Bounds on the lowest ²B₂ and ⁴B₂ levels of three electrons on charges 3/2, 3/2 and 1/2 (equilateral triangle, R = 1.25 bohr)

Three electrons move in the continuum around fixed point charges: X(1), X(2) and X(3) form an equilateral triangle of side R, where R = 1.25. In atomic units Ĥ = h₁ + h₂ + h₃ + 1/r₁₂ + 1/r₁₃ + 1/r₂₃, with h = −∇²/2 − (3/2)/r_X(1) − (3/2)/r_X(2) − (1/2)/r_X(3). Energies omit the Coulomb energy among the centres, 2·(3/4)/1.25 + (9/4)/1.25 = 3. The point group is C2v, with X(1) at (0, 0.63, −0.15), X(2) at (0, −0.63, −0.15) and X(3) at (0, 0, 0.93). In each of the sectors ²B₂ (transforming like y) and ⁴B₂, the levels are E₀ ≤ E₁ ≤ …, with each multiplet counted once. Enclose E₀.

Bounds are rounded outwards (lower ones and ρ down, upper ones up). Percentage gaps come from the printed numbers.

The simplest bound unites the centres. With the hydrogen-like g_A = −∇²/2 − 3.5/r_A, h = (3/7)g_X(1) + (3/7)g_X(2) + (1/7)g_X(3), so dropping the repulsion and filling each g's shells gives at least −13.78125 for doublets (1s² 2s) and −9.1875 for quartets (1s 2s 2p). The states of h below −0.29 are counted by the eigenvalues above 1 of its Birman–Schwinger kernel. Expanding that in 1518 Sturmians, with a bound on the rest, shows that eigenvalue number 31 is at most 0.944, so there are only 30: 13×a₁ + 7×b₂ + 7×b₁ + 3×a₂. Gaussian orbitals |i⟩ approximate those, and 4×a₁ + 2×b₂ + 2×b₁ + a₂ more allow for correlation. Bounds on their residuals prove h ≥ Σ eᵢ|i⟩⟨i| − 0.29(1 − P), where P projects on all 39. These are the main ones used below, with their radius about the centre of charge, their mean inverse distance from each kind of centre (which shows where they sit) and their e:

orbital | √⟨r²⟩ | ⟨1/r_X(1)⟩ | ⟨1/r_X(3)⟩ | e
1a₁ | 0.978 | 1.33 | 0.90 | −2.9857
1b₂ | 1.39 | 1.14 | 0.68 | −1.8158
2a₁ | 1.79 | 0.67 | 0.92 | −1.3757
1b₁ | 1.94 | 0.63 | 0.58 | −1.2527
3a₁ | 2.7 | 0.51 | 0.44 | −1.0378
2b₂ | 3.5 | 0.43 | 0.37 | −0.7419
4a₁ | 3.0 | 0.44 | 0.43 | −0.7210
3b₂ | 3.3 | 0.40 | 0.38 | −0.6913
1a₂ | 3.2 | 0.39 | 0.36 | −0.6796
5a₁ | 3.4 | 0.36 | 0.37 | −0.6563
4b₂ | 6.5 | 0.23 | 0.21 | −0.4060

Without repulsion a configuration has its bare energy, the sum of its e. Bazley's projection restores part of the repulsion: by Cauchy–Schwarz, 1/r₁₂ is at least the operator that is (Q r₁₂ Q)⁻¹ on a set Q of orbital pairs and 0 elsewhere. One use of it is to split Ĥ into pairs, as half the sum of hᵢ + hⱼ + 2/rᵢⱼ. Each term is then above −3.646 (³B₂) as a triplet and −4.269 (¹A₁) as a singlet. That gives (3/4)(−3.646 − 4.269) ≥ −5.937 for doublets, which have on average 3/2 pairs of each kind, and (3/2)(−3.646) ≥ −5.469 for quartets, whose three pairs are all triplets. With the three projected repulsions kept together, a state with an electron outside P is only known to lie above the other two electrons' bound plus that electron's −0.29. That is a ceiling on the bounds, at −5.064 − 0.29 = −5.354 for doublets and −4.200 − 0.29 = −4.490 for quartets. With all pairs in Q, the sectors with the lowest bounds are:

sector | lowest configuration | bare | configurations | E₀ ≥
²B₂ | (1a₁)² 1b₂ | −2.9857 − 2.9857 − 1.8158 = −7.7872 | 4938 | −5.606
²A₁ | (1a₁)² 2a₁ | −2.9857 − 2.9857 − 1.3757 = −7.3471 | 5306 | −5.416
²B₁ | (1a₁)² 1b₁ | −2.9857 − 2.9857 − 1.2527 = −7.2241 | 4938 | −5.362
²A₂ | (1a₁)² 1a₂ | −2.9857 − 2.9857 − 0.6796 = −6.6510 | 4578 | ceiling
⁴B₂ | 1a₁ 1b₂ 2a₁ | −2.9857 − 1.8158 − 1.3757 = −6.1772 | 2298 | −4.604
⁴A₂ | 1a₁ 1b₂ 1b₁ | −2.9857 − 1.8158 − 1.2527 = −6.0542 | 2213 | −4.534
⁴B₁ | 1a₁ 2a₁ 1b₁ | −2.9857 − 1.3757 − 1.2527 = −5.6141 | 2298 | ceiling
⁴A₁ | 1a₁ 1b₂ 2b₂ | −2.9857 − 1.8158 − 0.7419 = −5.5434 | 2330 | ceiling

The next bare energies in ²B₂ are (1a₁)² 2b₂ at −6.7133, (1a₁)² 3b₂ at −6.6627 and (1a₁)² 4b₂ at −6.3774. The next bare energies in ⁴B₂ are 1a₁ 1b₂ 3a₁ at −5.8393, 1a₁ 1b₂ 4a₁ at −5.5225 and 1a₁ 1b₂ 5a₁ at −5.4578. With Q limited to pairs of the lowest orbitals (33 s in all), the ceiling and the first two levels' bounds are:

orbitals | ²B₂ ceiling | E₀ ≥ | E₁ ≥ | ⁴B₂ ceiling | E₀ ≥ | E₁ ≥
2 | −5.446 | −5.898 | −5.848 | −4.652 | −5.626 | −5.288
3 | −5.441 | −5.893 | −5.842 | −4.540 | −5.288 | −4.971
4 | −5.437 | −5.889 | −5.839 | −4.540 | −5.288 | −4.971
6 | −5.418 | −5.819 | −5.721 | −4.526 | −4.957 | −4.893
9 | −5.417 | −5.711 | −5.533 | −4.523 | −4.889 | −4.860
13 | −5.414 | −5.707 | −5.530 | −4.522 | −4.754 | −4.654
30 | −5.406 | −5.695 | ceiling | −4.517 | −4.646 | −4.550
34 | −5.402 | −5.675 | ceiling | −4.511 | −4.630 | −4.541
39 | −5.354 | −5.606 | ceiling | −4.490 | −4.604 | −4.514

For a normalized ψ of K symmetrized correlated Gaussians, λ = ⟨Ĥ⟩ is an upper bound and r = (Ĥ − λ)ψ is the residual. If λ < ρ ≤ E₁, then (Ĥ − E₀)(Ĥ − ρ) ≥ 0, which gives Temple's E₀ ≥ λ − ‖r‖²/(ρ − λ). Even with half its kinetic energy, h is certified to stay above −4.2. So with T the electrons' kinetic energy and any s > 0, Ĥ + c ≥ (T + s)/2 for c = 12.6 + s/2. Dividing the product by Ĥ + c discounts the residual's short wavelengths, and gives the weighted bound E₀ ≥ λ − μ(ρ + c)/(ρ − λ) for a certified μ ≥ 2⟨r|(T + s)⁻¹|r⟩. Both norms are rounded up far enough to cover the rounding of λ.

²B₂ has ρ = −5.354, s = 2 and c = 13.6:

K | λ | ‖r‖² | μ | Temple's bound | weighted bound | seconds
4 | −5.436 | 3.42 | 0.166 | −47.2 | −22.130 | 0.4
8 | −5.495 | 2.90 | 0.0793 | −26.1 | −10.133 | 1.1
16 | −5.523 | 1.90 | 0.0280 | −16.8 | −6.890 | 2.1
32 | −5.533 | 1.15 | 0.00958 | −11.96 | −5.975 | 5.2
64 | −5.536 | 0.575 | 0.00278 | −8.70 | −5.662 | 18
128 | −5.5377 | 0.321 | 0.000741 | −7.29 | −5.5710 | 70
256 | −5.53802 | 0.162 | 0.000186 | −6.419 | −5.54636 | 260

In the last row ρ − λ = 0.18402, so the weighted bound subtracts 0.000186·8.246/0.18402 ≤ 0.00834.

⁴B₂ has ρ = −4.514, s = 5 and c = 15.1:

K | λ | ‖r‖² | μ | Temple's bound | weighted bound | seconds
2 | −4.424 | 3.48 | 0.120 | no bound | no bound | 0.1
4 | −4.471 | 2.39 | 0.0528 | no bound | no bound | 0.3
8 | −4.529 | 2.39 | 0.0629 | −163.9 | −48.920 | 0.9
16 | −4.563 | 1.97 | 0.0344 | −44.8 | −11.995 | 2.5
32 | −4.578 | 0.993 | 0.0109 | −20.1 | −6.381 | 7.0
64 | −4.583 | 0.667 | 0.00350 | −14.25 | −5.120 | 20
128 | −4.585 | 0.376 | 0.00101 | −9.89 | −4.736 | 77

In the last row ρ − λ = 0.071, so the weighted bound subtracts 0.00101·10.586/0.071 ≤ 0.151.

Here are the lower bounds together. In brackets is each one's gap to the best upper bound, relative to the ionization energy (the ion's ground energy, from a separate trial function, less this level's upper bound: −5.022 + 5.538 = 0.516 for ²B₂) and the mean electron repulsion (1.393 for ⁴B₂).

method | ²B₂ | ⁴B₂
united centres | −13.782 (1598%) | −9.188 (330%)
bare | −7.7872 (436%) | −6.1772 (114%)
pairs | −5.937 (77%) | −5.469 (63%)
Bazley, 39 orbitals | −5.606 (13%) | −4.604 (1.4%)
Temple | −6.419 (171%) | −9.89 (381%)
weighted | −5.54636 (1.6%) | −4.736 (11%)
E₀ ∈ | [−5.54636, −5.53802] | [−4.604, −4.585]

⁴B₂ − ²B₂ is in [0.93402, 0.96136], and the first row whose bound on ⁴B₂ proves that order is "pairs". Adding 3 for the centres puts ⁴B₂ above −1.604, at least 0.771 above separated centres with one 1s electron on a charge 3/2, one 1s electron on another charge 3/2 and one 1s electron on a charge 1/2 (−9/8 − 9/8 − 1/8 = −2.375). The lowest doublet is ²B₂, as the same methods give ²A₁ ≥ −5.416, ²B₁ ≥ −5.362 and at least −5.354 in every other sector. The lowest quartet is ⁴B₂, as the same methods give ⁴A₂ ≥ −4.534 and at least −4.490 in every other sector. The last trial functions have these means, which are not bounds (Σ runs over the electrons or their pairs, and equivalent centres are averaged):

state | kinetic energy | r₁₂ | Σ1/rᵢⱼ | Σ1/r_X(1) | Σ1/r_X(3)
²B₂ | 3.368 | 2.01 | 1.947 | 3.233 | 2.306
⁴B₂ | 3.392 | 2.61 | 1.393 | 2.766 | 2.147